Bounds on the spin states of ions of spin 1 and 3/2 joined by a ligand at 100°

The cluster has seven orbitals and nine electrons, with model parameters in eV:
- ion A: orbitals d₁ and d₂ at ε = −8; U = 6, J = 1
- ligand L: orbitals x and y at ε = −6; U = 3, J = 0.6
- ion B: orbitals d₁, d₂ and d₃ at ε = −12; U = 6, J = 1
Each atom has Σ εᵢnᵢ + U Σ nᵢ↑nᵢ↓, plus Kanamori's (U − 5J/2)nᵢnⱼ − 2J Sᵢ·Sⱼ + J(c†ᵢ↑c†ᵢ↓cⱼ↓cⱼ↑ + h.c.) for each pair of its orbitals. The hopping −t Σσ (c†ᵢσ cⱼσ + h.c.) has t = 0.92 for A(d₁)–L(x); t = −0.92 for B(d₁)–L(x); t = 0.77 for A(d₁)–L(y) and B(d₁)–L(y).

E(S) is this finite model's lowest energy with total spin S, measured from −52 eV, the rounded minimum without hopping. Which spin is lowest, and how much of the Hilbert space does a proof need?

Bounds are rounded outwards (lower ones down, upper ones up, after a tiny safety margin that can shift even round values). Differences and percentages come from the printed numbers.

Write n(s) for an atom with n electrons and spin s. The atomic multiplets used below are
- A: 1(1/2) at −8; 2(1) at −13; 2(0) at −11; 3(1/2) at −11
- L: 2(1) at −10.8; 2(0) at −9.6 and −8.4; 3(1/2) at −12; 4(0) at −12
- B: 2(1) at −21; 3(3/2) at −27; 3(1/2) at −24; 4(1) at −25; 4(0) at −23

Sort the states of spin S into classes by the multiplet on each atom. If a state's parts have lengths xₖ, then ⟨H⟩ ≥ Σ fₖxₖ² − 2Σ τₖₗxₖxₗ, where fₖ is class k's atomic energy and τₖₗ, for l < k, is the norm of the hopping between two classes. So this comparison matrix's lowest eigenvalue bounds E(S) from below. H also conserves the parity of the electron count in each of {A(d₁), L(x), L(y), B(d₁)}, A(d₂), B(d₂) and B(d₃), so each parity sector can have its own matrix, and E(S) is at least the least of their bounds. Numerically a lowest state lies in (even, odd, odd, odd) for S = 1/2, 3/2 and 5/2. There the matrix has 19 classes for S = 1/2, 14 classes for S = 3/2 and four classes for S = 5/2, of which the table lists the main ones.

class | A L B | f | τ to earlier rows, S = 1/2 | τ to earlier rows, S = 3/2 | τ to earlier rows, S = 5/2 | x² at the bound, S = 5/2 | true weight
1 | 2(1) 4(0) 3(3/2) | 0 | – | – | – | 0.692 | 0.694
2 | 2(0) 4(0) 3(3/2) | 2 | no such state | – | no such state | – | –
3 | 2(1) 3(1/2) 4(1) | 2 | 1.20 to 1 | 1.20 to 1 | 1.20 to 1 | 0.144 | 0.143
4 | 3(1/2) 3(1/2) 3(3/2) | 2 | 1.20 to 1 | 1.20 to 1, 1.20 to 2 | 1.20 to 1 | 0.143 | 0.143
5 | 2(1) 4(0) 3(1/2) | 3 | 1.20 to 3 | 1.20 to 3 | no such state | – | –
6 | 2(0) 3(1/2) 4(1) | 4 | – | 1.20 to 2 | no such state | – | –
7 | 2(1) 3(1/2) 4(0) | 4 | 1.20 to 5 | 1.20 to 5 | no such state | – | –
8 | 2(0) 4(0) 3(1/2) | 5 | 1.20 to 6 | no such state | no such state | – | –
9 | 3(1/2) 3(1/2) 3(1/2) | 5 | 1.20 to 5, 1.20 to 8 | 1.20 to 5 | no such state | – | –
10 | 3(1/2) 2(1) 4(1) | 5.2 | 1.20 to 3, 0.693 to 4, 1.04 to 6, 1.20 to 9 | 1.20 to 3, 1.20 to 4, 1.04 to 6, 0.980 to 9 | 1.20 to 3, 1.20 to 4 | 0.021 | 0.020
11 | 3(1/2) 2(0) 4(1) | 6.4 | 1.04 to 3, 0.980 to 4, 0.600 to 6, 0.693 to 9 | 1.04 to 3, 0.980 to 4, 0.600 to 6, 0.693 to 9 | no such state | – | –
12 | 1(1/2) 4(0) 4(1) | 7 | 1.47 to 3, 0.848 to 6 | 1.47 to 3, 0.848 to 6 | no such state | – | –
13 | 3(1/2) 2(0) 4(1) | 7.6 | 1.04 to 3, 0.980 to 4, 0.600 to 6, 0.693 to 9 | 1.04 to 3, 0.980 to 4, 0.600 to 6, 0.693 to 9 | no such state | – | –
14 | 3(1/2) 4(0) 2(1) | 8 | 1.39 to 4, 0.980 to 9 | 1.39 to 4, 0.980 to 9 | no such state | – | –

With their entries unrounded, the whole matrices' lowest eigenvalues are at least −1.4362, −1.5865 and −1.0925. Next, keep all states below a cut in f. Alone they give an upper bound. Keeping their coupling to the rest, whose own block is replaced by floors from its comparison matrix, gives a lower bound. For S = 5/2 the cuts keep 1, 11, 17 and 21 of 21 states. The last row is a verified diagonalization, and the others took 1.8 s in all.

method | E(1/2) | E(3/2) | E(5/2)
classes by charge alone | ≥ −2.1437 | ≥ −2.1414 | ≥ −1.1380
classes by multiplet | ≥ −1.8202 | ≥ −1.9882 | ≥ −1.1380
classes by multiplet and parity | ≥ −1.4362 | ≥ −1.5865 | ≥ −1.0925
cut at 1 eV | [−1.437, 0.001] | [−1.587, 0.001] | [−1.093, 0.001]
cut at 3 eV | [−1.379, −0.969] | [−1.289, −0.969] | [−1.089, −0.969]
cut at 6 eV | [−1.0820, −1.0103] | [−1.0846, −1.0417] | [−1.0890, −1.0889]
cut at 10 eV | [−1.0820, −1.0819] | [−1.0846, −1.0845] | [−1.0890, −1.0889]
all states | [−1.08195, −1.08194] | [−1.08460, −1.08459] | [−1.08898, −1.08897]

For S = 5/2 the multiplet bound in the sector shown misses the last row's upper end by 0.00353 eV, or 0.32% of |E(5/2)|, which measures the gain from hopping. Making the true state's couplings between classes all negative changes nothing, so the slack comes from its parts not attaining the norms and floors. The ground state is a sextet, and the quartet is 4.37 to 4.39 meV higher. Given its upper bound, the rows down to the cut at 6 eV already exclude the other spins shown. Comparing the bounds by multiplet and parity with each other would wrongly favour S = 3/2. Successive intervals from S = 1/2 are in the ratio 1 : 1.65, where a Heisenberg coupling gives 1 : 5/3 and pure double exchange gives equal ones.

With every hopping scaled, the bound by multiplet and parity and a numerical eigenvector give these brackets.

factor | E(1/2) | E(3/2) | E(5/2) | width/|E(5/2)|
0.25 | [−0.0900, −0.0874] | [−0.0916, −0.0875] | [−0.08761, −0.08756] | 0.057%
0.5 | [−0.361, −0.325] | [−0.382, −0.326] | [−0.32752, −0.32701] | 0.16%
1.5 | [−3.104, −2.030] | [−3.325, −2.035] | [−2.0511, −2.0429] | 0.40%
2 | [−5.141, −3.075] | [−5.274, −3.079] | [−3.101, −3.087] | 0.45%